Closed-form bounds for a C₂₃H₁₇ radical with four hexagons in the Hubbard model

The molecule is C₂₃H₁₇, with the SMILES C=Cc1cc2cc3ccccc3cc2cc1[CH]c1ccccc1. Its 23 carbons, numbered in that order, have one π orbital each, and the 26 bonds are 1–2–…–23, 3–16, 5–14, 7–12 and 18–23. The Hamiltonian is H = −t Σ hᵢⱼ + U Σ nᵢ↑nᵢ↓, where hᵢⱼ = Σσ (c†ᵢσ cⱼσ + h.c.) hops along a bond. Here t = 1 and U = 2, so energies are in units of t.

We bracket E₀, the lowest energy of this finite lattice model with 23 π electrons, from the bond graph and its spectrum. Working figures are rounded, while bounds come from interval arithmetic.

Bounds are rounded outwards (lower ones down, upper ones up), and working figures to the nearest. Gaps and percentages come from the printed bounds.

The graph is bipartite, with the 12 atoms 1, 3, 5, 7, 9, 11, 13, 15, 17, 19, 21 and 23 on one sublattice and 11 on the other, so by Lieb's theorem the ground state has spin 1/2. Its adjacency matrix A has one zero eigenvalue, and the others are ±x, where y = x² solves y¹¹ − 26y¹⁰ + 289y⁹ − … − 188 = 0. So x = 2.46183, 2.21245, 2.04419, 1.66565, 1.49031, 1.31016, 1.16681, 1 (twice), 0.78962 and 0.41098. Dropping the repulsion gives E₀ ≥ −2Σx ≥ −31.104.

Langer and Mattis's bound splits H − 11.5 by spin, into two copies of Tσ + 0.5Σsᵢ(nᵢσ − ½), where Tσ is one spin's hopping and sᵢ = 2nᵢ,−σ − 1 = ±1 is conserved. With s the diagonal matrix of those signs, each is at least −½tr√(A² + 0.25 − 0.5(As + sA)). Changing sign on one sublattice reverses only the last term, so by concavity it can be dropped:
E₀ ≥ 11.5 − tr√(A² + 0.25) ≈ 11.5 − 2(2.5121 + 2.2682 + 2.1045 + 1.7391 + 1.5719 + 1.4023 + 1.2694 + 2×1.1180 + 0.9346 + 0.6472) − 0.5 = −22.3706, and the certified bound is E₀ ≥ −22.371.

Counting closed walks avoids the eigenvalues. From tr A² = 52, Jensen's inequality gives E₀ ≥ 11.5 − 23√(52/23 + 0.25) ≥ −24.946. The graph has 26 bonds, 36 two-bond paths, 49 three-bond paths, seven three-armed stars and four 6-cycles, so tr A⁴ = 2×26 + 4×36 = 196 and tr A⁶ = 2×26 + 12×36 + 6×49 + 12×7 + 12×4 = 910. The Gauss rule with these moments of y = x² has nodes at the roots of 902y² − 5369y + 4452, 0.9958 and 4.9565, with weights 15.6537 and 7.3463. It can only overestimate √(y + 0.25), whose fourth derivative is negative, so E₀ ≥ −22.735, which recovers 86% of the 2.575 that Jensen lost.

For upper bounds, let the two spins fill the negative levels of −A with opposite staggered potentials ±Δ. At Δ = 0.2, with ω = √(x² + Δ²), each eigenvalue ±x contributes −x²/ω to the hopping energy and Δ/ω to the total staggered moment.

x | eigenvalues | ω | x²/ω | Δ/ω
2.46183 | 2 | 2.4699 | 2.4538 | 0.0810
2.21245 | 2 | 2.2215 | 2.2034 | 0.0900
2.04419 | 2 | 2.0540 | 2.0344 | 0.0974
1.66565 | 2 | 1.6776 | 1.6538 | 0.1192
1.49031 | 2 | 1.5037 | 1.4770 | 0.1330
1.31016 | 2 | 1.3253 | 1.2952 | 0.1509
1.16681 | 2 | 1.1838 | 1.1501 | 0.1689
1.00000 | 4 | 1.0198 | 0.9806 | 0.1961
0.78962 | 2 | 0.8146 | 0.7654 | 0.2455
0.41098 | 2 | 0.4571 | 0.3695 | 0.4375
0.00000 | 1 | 0.2000 | 0.0000 | 1.0000

The hopping energy is −30.7276, and the moment per atom is m = 0.21005. Each atom's double occupancy is (1 − mᵢ²)/4, and uneven moments only lower the total, so this spin-density wave's repulsion is at most 11.5(1 − m²) ≈ 10.9926, and E₀ ≤ −19.735. A self-consistent unrestricted determinant reaches −19.812, with |n↑ − n↓| = 0.53 (17), 0.42 (1), 0.40 (15), 0.33 (13), 0.32 (4), 0.31 (6), 0.28 (2), 0.23 (3), 0.22 (19, 23), 0.21 (16), 0.20 (11, 21), 0.19 (8), 0.17 (5, 9, 14), 0.16 (10), 0.15 (20, 22) and 0.14 (7, 12, 18) on the atoms in brackets.

A product of singlets puts the six-electron ground state on the hexagons {3, 4, 5, 14, 15, 16}, {7, 8, 9, 10, 11, 12} and {18, 19, 20, 21, 22, 23} (at most −5.4094 each) and the two-electron one on 1–2 (1 − √5 = −1.2361), and leaves one electron on each of atoms 6, 13 and 17. The other seven bonds average to zero, so E₀ ≤ −17.464.

With the unrestricted determinant, −22.371 ≤ E₀ ≤ −19.812, a gap of 13% of that state's binding energy from separate atoms. Redoing the closed-form constructions at other U gives:

U | E₀ ≥ | ≤ spin-density wave | ≤ product of singlets | gap to the best of these
0.5 | −28.509 | −28.234 | −23.591 | 0.97%
1 | −26.208 | −25.372 | −21.364 | 3.3%
4 | −16.934 | −11.953 | −11.834 | 42%
8 | −10.964 | −6.353 | −6.616 | 66%
16 | −6.164 | −3.230 | −3.427 | 80%